Is the CCSD density matrix that of any state? Formyl fluoride (CHOF) with C–O at 1.4 Å, (8e, 8o)

The model geometry is planar Cs, with these bond lengths in Å: C–F 1.33; C–O 1.18; C–H 1.11. Angles: O–C–F 123°, H–C–F 110°. From there C–O is set to 1.4 Å, the pieces moving rigidly. H is the Coulomb Hamiltonian of 8 electrons in the 8 natural orbitals of a ¹A′ CASSCF/cc-pVDZ solution, with 8 inner orbitals (7 a′, 1 a″) kept full. This finite model is defined by its integrals in double precision, and its lower bounds say nothing about the continuum.

Orbitals (Cs labels; main atomic weights):
1 (a′): σ(C–F, C–H); C 2s 37%, F 2p 31%, H 1s 19%
2 (a′): σ(C–F, C–H); F 2p 38%, C 2p 35%
3 (a′): σ(C–O); O 2p 60%, C 2p 27%
4 (a″): π(C–O); O 2p 66%, C 2p 33%
5 (a″): π*(C–O); C 2p 60%, O 2p 33%
6 (a′): σ*(C–O); C 2s 35%, O 2p 30%, C 2p 17%
7 (a′): σ*(C–F, C–H); C 2p 39%, H 1s 16%, F 2p 14%
8 (a′): σ*(C–H); C 2p 43%, H 1s 35%, non-valence 10%

The determinant Φ with occupations |22220000⟩ lies at −212.6810 hartree. E is H's lowest singlet eigenvalue, in millihartree (mEh) from there, and −E will be called the correlation energy. Which positivity conditions do the CCSD moments break, and does that take the CCSD energy below E?

Energy bounds are rounded outwards (lower ones down, upper ones up), and the Hartree–Fock, MP2, CCSD and CCSD(T) energies towards E. The bounds' gaps, and the percentages that follow, come from the printed numbers.

⟨H⟩ is linear in the one- and two-electron density matrices (the moments), so its minimum under conditions that every state obeys is a lower bound, here certified in interval arithmetic. The minimizing moments are called the optimum. With annihilators a, occupations n = a†a and their total N, ⟨B†B⟩ ≥ 0 for any linear combination B of monomials aa (D), a†a† (Q) or a†a (G). For aaa (T1) or a†aa (T2), the three-electron terms cancel in ⟨B†B + BB†⟩ ≥ 0. The moments are spin-invariant, and obey the sum rules ⟨X(N − 8)⟩ = ⟨XS_z⟩ = 0 for X = 1 or a†a.

Full CI (924 ¹A′ functions) gives a state Ψ with the leading weights |22220000⟩ 0.907, |22202000⟩ 0.040, |22111100⟩ 0.018, |22020200⟩ 0.0068, |11220011⟩ 0.0043, |20220002⟩ 0.0028. Ψ proves E ≤ −149.885 and is numerically exact, so a lower bound's gap to that is its own slack. MP2, CCSD (iterated from the CISD amplitudes) and CCSD(T) are floating-point values for the same H, on the restricted Hartree–Fock solution that Φ relaxes to. Its HOMO–LUMO gap is 0.66 hartree. In mEh from Φ, it lies at −1.933, MP2 at −120.970, CCSD at −147.390 and CCSD(T) at −148.923.

The CCSD moments are symmetrized matrix elements between its left (Λ) and right states. They obey the sum rules and give its energy, but since the two states differ, squares need not be positive. Like the optima, they are uncertified. In this selection, n with no arrow counts both spins, and S is an orbital's spin.
rounded mean of | Ψ | CCSD | DQG+T1+T2 | DQG
n₁ | 1.981 | 1.981 | 1.981 | 1.973
n₂ | 1.976 | 1.977 | 1.976 | 1.973
n₃ | 1.958 | 1.961 | 1.956 | 1.953
n₄ | 1.892 | 1.899 | 1.892 | 1.881
n₅ | 0.108 | 0.101 | 0.108 | 0.120
n₆ | 0.044 | 0.042 | 0.046 | 0.050
n₇ | 0.021 | 0.021 | 0.022 | 0.026
n₈ | 0.018 | 0.018 | 0.019 | 0.024
a†₅↑a†₅↓a₄↓a₄↑ | −0.197 | −0.192 | −0.196 | −0.202
a†₆↑a†₆↓a₃↓a₃↑ | −0.087 | −0.086 | −0.090 | −0.093
a†₈↑a†₈↓a₂↓a₂↑ | −0.055 | −0.055 | −0.055 | −0.064
S₄·S₅ | −0.012 | −0.011 | −0.011 | −0.010
S₃·S₆ | −0.012 | −0.011 | −0.011 | −0.014

An eigenvalue is the least value of a condition's mean square over B with coefficients of norm 1. For the CCSD moments:
condition | eigenvalue | its operator B
D | −0.00023 | 0.74 a₆↓a₆↑ − 0.58 a₅↓a₅↑ − 0.19 a₇↓a₆↑ + 0.19 a₇↑a₆↓ + 0.12 a₇↓a₇↑ + …
Q | −0.00024 | 0.73 a†₃↑a†₃↓ − 0.65 a†₄↑a†₄↓ − 0.12 a†₅↑a†₅↓ − 0.10 a†₁↑a†₃↓ + 0.10 a†₁↓a†₃↑ + …
G | −0.00022 | 0.78 a†₃↑a₆↓ + 0.50 a†₄↑a₅↓ − 0.25 a†₃↑a₇↓ + 0.17 a†₂↑a₈↓ − 0.15 a†₁↑a₆↓ + …
T1 | above −10⁻⁵ | –
T2 | −0.00061 | 0.46 n₅↑a₄↑ + 0.44 n₅↓a₄↑ − 0.34 a†₆↑a₅↑a₃↑ − 0.27 a†₄↓a₅↓a₅↑ − 0.25 n₄↓a₄↑ + …

CCSD violates D, for example on orbitals 3 [σ(C–O)], 4 [π(C–O)], 5 [π*(C–O)] and 6 [σ*(C–O)]. Take B₁ = a₄↑a₃↑ and B₂ = a₆↑a₅↑.
rounded mean of | Ψ | CCSD
B₁†B₁ = n₃↑n₄↑ | 0.929286 | 0.932199
B₂†B₂ = n₅↑n₆↑ | 0.003963 | 0.002113
B₁†B₂ = a†₃↑a†₄↑a₆↑a₅↑ | −0.047089 | −0.044553
In the last column the cross term's size exceeds the Cauchy–Schwarz limit √(0.932199×0.002113) = 0.044382. For B = B₁ + 20B₂, ⟨B†B⟩ = 0.932199 + 400×0.002113 − 40×0.044553 = −0.004721, against 0.630926 in Ψ.

CCSD violates Q, for example on orbitals 3 [σ(C–O)], 4 [π(C–O)] and 5 [π*(C–O)]. Take B₁ = a†₅↑a†₅↓, B₂ = a†₄↑a†₄↓ and B₃ = a†₃↑a†₃↓.
rounded mean of | Ψ | CCSD
B₁†B₁ = (1−n₅↑)(1−n₅↓) = 1 − n₅↑ − n₅↓ + n₅↑n₅↓ | 0.93485 | 0.93859
B₂†B₂ = (1−n₄↑)(1−n₄↓) = 1 − n₄↑ − n₄↓ + n₄↑n₄↓ | 0.04280 | 0.03943
B₃†B₃ = (1−n₃↑)(1−n₃↓) = 1 − n₃↑ − n₃↓ + n₃↑n₃↓ | 0.00973 | 0.00892
B₁†B₂ = a₅↓a₅↑a†₄↑a†₄↓ = a†₄↑a†₄↓a₅↓a₅↑ | −0.19681 | −0.19169
B₁†B₃ = a₅↓a₅↑a†₃↑a†₃↓ = a†₃↑a†₃↓a₅↓a₅↑ | −0.01590 | −0.01594
B₂†B₃ = a₄↓a₄↑a†₃↑a†₃↓ = a†₃↑a†₃↓a₄↓a₄↑ | 0.00505 | 0.00523
For B = B₁ + 5B₂ − B₃, the last column gives ⟨B†B⟩ = 0.93859 + 25×0.03943 + 0.00892 − 10×0.19169 + 2×0.01594 − 10×0.00523 = −0.00406, against 0.02778 in Ψ.

CCSD violates G, for example on orbitals 1 [σ(C–F, C–H)], 3 [σ(C–O)], 4 [π(C–O)], 5 [π*(C–O)] and 7 [σ*(C–F, C–H)]. Take B₁ = a†₅↑a₁↓, B₂ = a†₅↑a₃↓ and B₃ = a†₄↑a₇↓.
rounded mean of | Ψ | CCSD
B₁†B₁ = n₁↓(1−n₅↑) = n₁↓ − n₁↓n₅↑ | 0.937573 | 0.940802
B₂†B₂ = n₃↓(1−n₅↑) = n₃↓ − n₃↓n₅↑ | 0.933278 | 0.936353
B₃†B₃ = (1−n₄↑)n₇↓ = n₇↓ − n₄↑n₇↓ | 0.001136 | 0.000515
B₁†B₂ = (1 − n₅↑)a†₁↓a₃↓ | −0.000962 | −0.000901
B₁†B₃ = a†₁↓a₅↑a†₄↑a₇↓ = a†₁↓a†₄↑a₇↓a₅↑ | 0.014133 | 0.013672
B₂†B₃ = a†₃↓a₅↑a†₄↑a₇↓ = a†₃↓a†₄↑a₇↓a₅↑ | 0.017749 | 0.017793
For B = 2B₁ + 3B₂ − 136B₃, the last column gives ⟨B†B⟩ = 4×0.940802 + 9×0.936353 + 18496×0.000515 − 12×0.000901 − 544×0.013672 − 816×0.017793 = −0.251643, against 10.978170 in Ψ.

The lower bounds L are:
conditions | L | gap over −E | seconds
DQ | −610.132 | 307% | 0.2
DQG | −167.321 | 12% | 0.2
DQG+T1 | −154.986 | 3.4% | 0.6
DQG+T1+T2 | −150.644 | 0.51% | 4.0
Each comes with an identity ⟨H⟩ − L = a sum of squares, which holds for any moments that obey the sum rules. Split by condition, the certificates found give, in mEh:
certificate | moments | D | Q | G | T1 | T2 | rounding | ⟨H⟩ − L
DQ | Ψ | 238.113 | 222.134 | – | – | – | 0.000 | 460.247
DQ | CCSD | 236.401 | 226.341 | – | – | – | 0.000 | 462.742
DQG | Ψ | 1.789 | 2.535 | 13.111 | – | – | 0.001 | 17.436
DQG | CCSD | 1.792 | 2.526 | 15.613 | – | – | 0.000 | 19.931
DQG+T1 | Ψ | 0.185 | 0.202 | 2.404 | 2.309 | – | 0.001 | 5.101
DQG+T1 | CCSD | 0.072 | 0.101 | 5.048 | 2.375 | – | 0.000 | 7.596
DQG+T1+T2 | Ψ | 0.006 | 0.006 | 0.392 | 0.007 | 0.349 | −0.001 | 0.759
DQG+T1+T2 | CCSD | 0.018 | 0.016 | 1.448 | 0.008 | 1.765 | −0.001 | 3.254

CCSD is at least 2.495 mEh above E (about 1.7% of −E), although no state has its moments. CCSD(T) is at least 0.962 mEh above E (about 0.64% of −E). MP2 is at least 28.915 mEh above E (about 19% of −E).